Ground-state phase diagram of the hard-core lattice gas on the 1/5-depleted square lattice

The infinite 1/5-depleted square lattice consists of the integer points (x, y) with x + 2y not divisible by 5, with metric R² = x² + y². Each site has an occupation n = 0 or 1, and H = Σ V nᵢnⱼ − Σ μ nᵢ, counting each pair once, with couplings labelled by symmetry class. No two particles may form a pair of class 1 or 1′.

class | R² | example | pairs per site
1 | 1 | (1,0) to (2,0) | 1
1′ | 1 | (0,1) to (1,1) | 1/2
2 | 2 | (1,0) to (0,1), ends share no class-1 neighbours | 1
2′ | 2 | (1,0) to (2,1), ends share 2 class-1 neighbours | 1/2

Bound the ground-state energy per site, E₀, for all real V₂, V₂′ and μ.

With spatial averages θ = ⟨n⟩ and P = ⟨nᵢnⱼ⟩, the energy per site is E = −μθ + V₂P₂ + (1/2)V₂′P₂′. An inequality that holds in every state of a small cluster can be averaged over all the cluster's symmetry images. That makes it a linear constraint on these moments in any configuration, periodic or not. Below, a, b, c, … are the values on a cluster's sites, in order, and brackets give the classes of their pairs.

On the pair a (1,0), b (0,1) [in class 2], L₁ = ⟨a(1−b)⟩ = θ − P₂ ≥ 0.
On (1,0), (2,1) [in class 2′], L₂ = ⟨b(1−a)⟩ = θ − P₂′ ≥ 0.
On the right triangle a (1,0), b (0,1), c (1,1) [ac, bc excluded; ab in class 2], the integer N = a+b+c has ⟨N⟩ = 3θ and ⟨N²⟩ = 3θ + 2P₂, so (N−1)(N−2) ≥ 0 gives L₃ = 1 − 3θ + P₂ ≥ 0.
On the square a (1,0), b (2,0), c (1,1), d (2,1) [ab, ac, bd, cd excluded; ad, bc in 2′], N = a+b+c+d has ⟨N⟩ = 4θ and ⟨N²⟩ = 4θ + 4P₂′, so (N−1)(N−2) ≥ 0 gives L₄ = 1 − 4θ + 2P₂′ ≥ 0.
On a (0,−1), b (1,−1), c (−1,0), d (1,0), e (2,0), f (0,1), g (1,1), add these lines, whose means follow the arrows:
  c + g − (a + b + d + f) → −2θ
  2be + ad + df → 4P₂
  −2eg → −2P₂′
  af − cd → 0, in a further class 3′, with R² = 4
  bf − cg → 0, in a further class 4, with R² = 5
  ag − bc → 0, in a further class 4′, with R² = 5
Over 44 allowed states the least sum is −1, so L₅ = 1 − 2θ + 4P₂ − 2P₂′ ≥ 0.

These, with the obvious P₂ ≥ 0 and P₂′ ≥ 0, enclose a polytope with 7 vertices. As E is linear, its least value at a vertex bounds E₀ from below.

vertex | k with Lₖ = 0 | θ | P₂ | P₂′ | E
I | 4 | 1/4 | 0 | 0 | −μ/4
II | 1, 2 | 0 | 0 | 0 | 0
III | 1, 2, 3, 4 | 1/2 | 1/2 | 1/2 | (2V₂ + V₂′ − 2μ)/4
IV | 2, 5 | 1/4 | 0 | 1/4 | (V₂′ − 2μ)/8
V | 3, 4, 5 | 1/3 | 0 | 1/6 | (V₂′ − 4μ)/12
VI | 2, 3, 5 | 3/8 | 1/8 | 3/8 | (2V₂ + 3V₂′ − 6μ)/16
VII | 1, 4 | 1/4 | 1/4 | 0 | (V₂ − μ)/4

Periodic structures realize these:
I: particles only where 2x − y ≡ 4 mod 5 (4-site cell).
II: the empty lattice.
III: particles only where x + y ≡ 0 mod 2 (8-site cell).
IV: particles only where 3x + y ≡ 1, 9 mod 10 (8-site cell).
V: particles only where 2x − y ≡ 1, 4, 8, 12 mod 15 (12-site cell).
VI: particles only at (1,−1), (−1,0), (3,0), (0,1), (2,2), (0,3), with periods (4,−2), (2,4) (16-site cell).
VII: particles only at (0,−1), (−1,0), (1,0), (0,1), with periods (4,−2), (2,4) (16-site cell).

As all 7 are realized, the bound is always exact. A realized vertex is a ground state wherever no adjacent vertex (in brackets) is lower:
I: μ ≥ 0 (II), V₂′ ≥ μ (V), V₂ ≥ 0 (VII).
II: μ ≤ 0 (I), 2V₂ + V₂′ ≥ 2μ (III), V₂′ ≥ 2μ (IV), V₂ ≥ μ (VII).
III: 2μ ≥ 2V₂ + V₂′ (II), μ ≥ 3V₂ + V₂′ (V), 2μ ≥ 6V₂ + V₂′ (VI), μ ≥ V₂ + V₂′ (VII).
IV: 2μ ≥ V₂′ (II), V₂′ + 2μ ≤ 0 (V), 2V₂ + V₂′ ≥ 2μ (VI).
V: μ ≥ V₂′ (I), 3V₂ + V₂′ ≥ μ (III), V₂′ + 2μ ≥ 0 (IV), 6V₂ + 5V₂′ ≥ 2μ (VI).
VI: 6V₂ + V₂′ ≥ 2μ (III), 2μ ≥ 2V₂ + V₂′ (IV), 2μ ≥ 6V₂ + 5V₂′ (V).
VII: V₂ ≤ 0 (I), μ ≥ V₂ (II), V₂ + V₂′ ≥ μ (III).

The last table starts from the box in which each moment has its own range, and admits the Lₖ by cluster size. It counts the region's vertices and those that a structure realizes. The searches whose results were kept took 0.07 s, with candidate clusters and inequalities already listed.

inequalities | vertices | realized | relative volume
none | 8 | 1 | 76.8
up to 2 sites | 5 | 1 | 25.6
up to 3 sites | 5 | 2 | 1.78
up to 4 sites | 6 | 5 | 1.02
up to 7 sites | 7 | 7 | 1.00